Delsarte–Yudin bounds for 76 quaternionic lines on ℍP³ with the Gaussian core exp(−4r²)

N = 76 lines in quaternionic 4-space act as classical particles. Unit vectors x and y have the distance r = √(1 − |⟨x,y⟩|²). The energy E sums exp(−4r²) over all 2850 pairs, and E₀ is its minimum.

Bounds are rounded outwards (lower ones down, upper ones up). Gaps come from the printed bounds.

With t = |⟨x,y⟩|², a pair has f(t) = exp(4t − 4). The zonal polynomials of ℍP³ are P₁ = (4t − 1)/3, P₂ = (15t² − 9t + 1)/7, P₃ = (55t³ − 55t² + 15t − 1)/14, P₄ = (1001t⁴ − 1430t³ + 660t² − 110t + 5)/126, … By the addition theorem, each structure factor S_k = 1 + (1/38) Σ_pairs P_k(t) is a sum of squares. For h = Σ c_k P_k,
E = 2888 c₀ − 38 h(1) + Σ_pairs (f − h) + 38 Σ_(k≥1) c_k S_k,
so E₀ ≥ 2888 c₀ − 38 h(1) if h ≤ f and c₁, c₂, … ≥ 0.

Where should h touch f? The uniform moments are ⟨t^j⟩ = 1/4, 1/12, 1/30, … If S₁ to S_m vanished, a particle's 75 partners would have Σ t^j = 76⟨t^j⟩ − 1 = 18, 16/3, 23/15, … up to j = m. Rule m, the Gauss or Radau quadrature for these sums, puts w partners at each root t of a polynomial. As f's derivatives are nonnegative, its Hermite interpolant there is an h ≤ f. Each has c_k ≥ 0, and proves E₀ ≥ 38 Σ w f. The last column is the rule's own 1 + Σ w P_(m+1)(t), which no real configuration can make negative. All entries are calculated from the unrounded t and w.
m | polynomial | t (w) | f(t) | lower bound | S_(m+1)
1 | 25t − 6 | 6/25 (75) | 0.04783 | 136.3 | −2.2
2 | t(27t − 8) | 0 (14.25), 8/27 (60.75) | 0.01832, 0.05992 | 148.23 | 0.18
At m = 3, 180t² − 45t − 2 has a root outside (0, 1). Rule 2 has S₄ = 2.0, S₅ = 0.48, S₆ = 1.2, S₇ = 0.93, S₈ = 1.1, and nothing negative up to k = 14, so by duality those degrees add nothing.

For an explicit h of degree 2, round the nodes to 0, 0.3, 0.3 (doubled where h is tangent). Calculated unrounded and shown to 5 decimals, f's divided differences are
order 0: 0.01832, 0.06081, 0.06081
order 1: 0.14165, 0.24324
order 2: 0.33864
h = 0.01832 + 0.14165t + 0.33864t(t − 0.3)
= 0.01832 + 0.04006t + 0.33864t²
= 0.05655 + 0.18243 P₁ + 0.15803 P₂.
Here f − h = t(t − 0.3)² f⁽³⁾(ξ)/6 ≥ 0, h(1) = 0.39701 and E₀ ≥ 148.2.

The best of 533 numerical descents has, numerically, 76 inequivalent sites, with t from 0.0001 to 0.405. Its verified energy gives 148.23 ≤ E₀ ≤ 149.32. Random positions average 171.34, so the correlation energy (the amount that the upper bound saves) is 22.02. Relative to the correlation energy, the gap is 59% at degree 1 and 5.0% at 2.

Of the remaining gap of 1.09, Σ (f − h) supplies 92.1% (all shares are uncertified, and from unrounded values). Here the trial's pairs are assigned to the relaxed optimum's nearest shell in t:
r | partners, relaxed | partners, trial | share of gap
0.839 | 60.8 | 59.39 | 60.2%
1.000 | 14.3 | 15.61 | 31.9%
The S_k supply 7.9%. Forbidding P_k at degree 2 adds the last column to the relative gap. A 0 means zero within the solvers' tolerance.
k | c_k | relaxed S_k | trial S_k | share of gap | loss
1 | 0.182 | 0 | 0.00031 | 0.2% | 436%
2 | 0.156 | 0 | 0.014 | 7.7% | 54%

No slack term can exceed the gap, so a ground state has S₁ ≤ 1.09/(38c₁) ≤ 0.16.